Anticommutation bounds for the XY model on a strip of 3 edge-sharing triangles

With Pauli matrices X, Y, Z on 5 sites, H is the sum of
2XᵢXⱼ − YᵢYⱼ on i–j = 1–2, 1–3, 2–3, 2–4, 3–4, 3–5, 4–5
Bound its lowest eigenvalue E₀.

Bounds, including those on the stars' eigenvalues, are rounded outwards (lower ones down, upper ones up). Percentages come from the printed bounds.

The 14 terms alone give E₀ ≥ −7×2 − 7×1 = −21. If strings P anticommute in pairs, (Σ cP)² = Σ c². Split H into such groups, and add up their minima:
  2X₁X₂ − Y₁Y₃ ≥ −√5
  −Y₁Y₂ + 2X₁X₃ ≥ −√5
  2X₂X₃ − Y₃Y₅ ≥ −√5
  −Y₂Y₃ + 2X₂X₄ ≥ −√5
  −Y₂Y₄ + 2X₄X₅ ≥ −√5
  2X₃X₄ − Y₄Y₅ ≥ −√5
  −Y₃Y₄ + 2X₃X₅ ≥ −√5
So E₀ ≥ −7×√5 ≥ −15.653.

Or split H into stars, each with half of each of one site's bonds. Their lowest eigenvalues are at least −2.237 for {1,5}, −3.233 for {2,4} and −4.175 for {3}, so E₀ ≥ −15.115.

From above, take a stabilizer state with Y₁Y₂ = Y₁Y₃ = Y₂Y₄ = Y₃Y₅ = +1. Then Y₂Y₃ = Y₁Y₂·Y₁Y₃ = +1, Y₃Y₄ = Y₁Y₂·Y₁Y₃·Y₂Y₄ = +1 and Y₄Y₅ = Y₁Y₂·Y₁Y₃·Y₂Y₄·Y₃Y₅ = +1. The other 7 terms average 0, as each anticommutes with one of these (X₁X₂ with Y₁Y₃, X₁X₃ with Y₁Y₂, X₂X₃ with Y₁Y₂, X₂X₄ with Y₁Y₂, X₃X₄ with Y₁Y₃, X₃X₅ with Y₁Y₃, X₄X₅ with Y₂Y₄). So E₀ ≤ −7×1 = −7.

Diagonalization certifies −9.59285 ≤ E₀ ≤ −9.59284. Relative to that upper bound, the groups are 63% off, the stars 58% and the stabilizer state 27%. A moment bound minimizes ⟨H⟩ requiring only ⟨O†O⟩ ≥ 0, for O in the span of 1 and:
  the 15 single Paulis (18 moments after symmetry): E₀ ≥ −14.730, 54% off
  the 14 terms, knowing only which anticommute (Lovász): E₀ ≥ −15.653, 63% off
  the terms, with their true products (29 moments): E₀ ≥ −10.106, 5.3% off
  + all strings on a site or bond (75 moments): E₀ ≥ −9.784, 2.0% off
  + products of touching terms (75 moments): E₀ ≥ −9.59286, <0.001% off
  + products of any two terms (75 moments, 0.1 s): E₀ ≥ −9.59286, <0.001% off

Uncertified means of each type of term:
term | Lovász | last relaxation | a ground state
XX | −0.894 | −0.314 | −0.314
YY | 0.447 | 0.742 | 0.742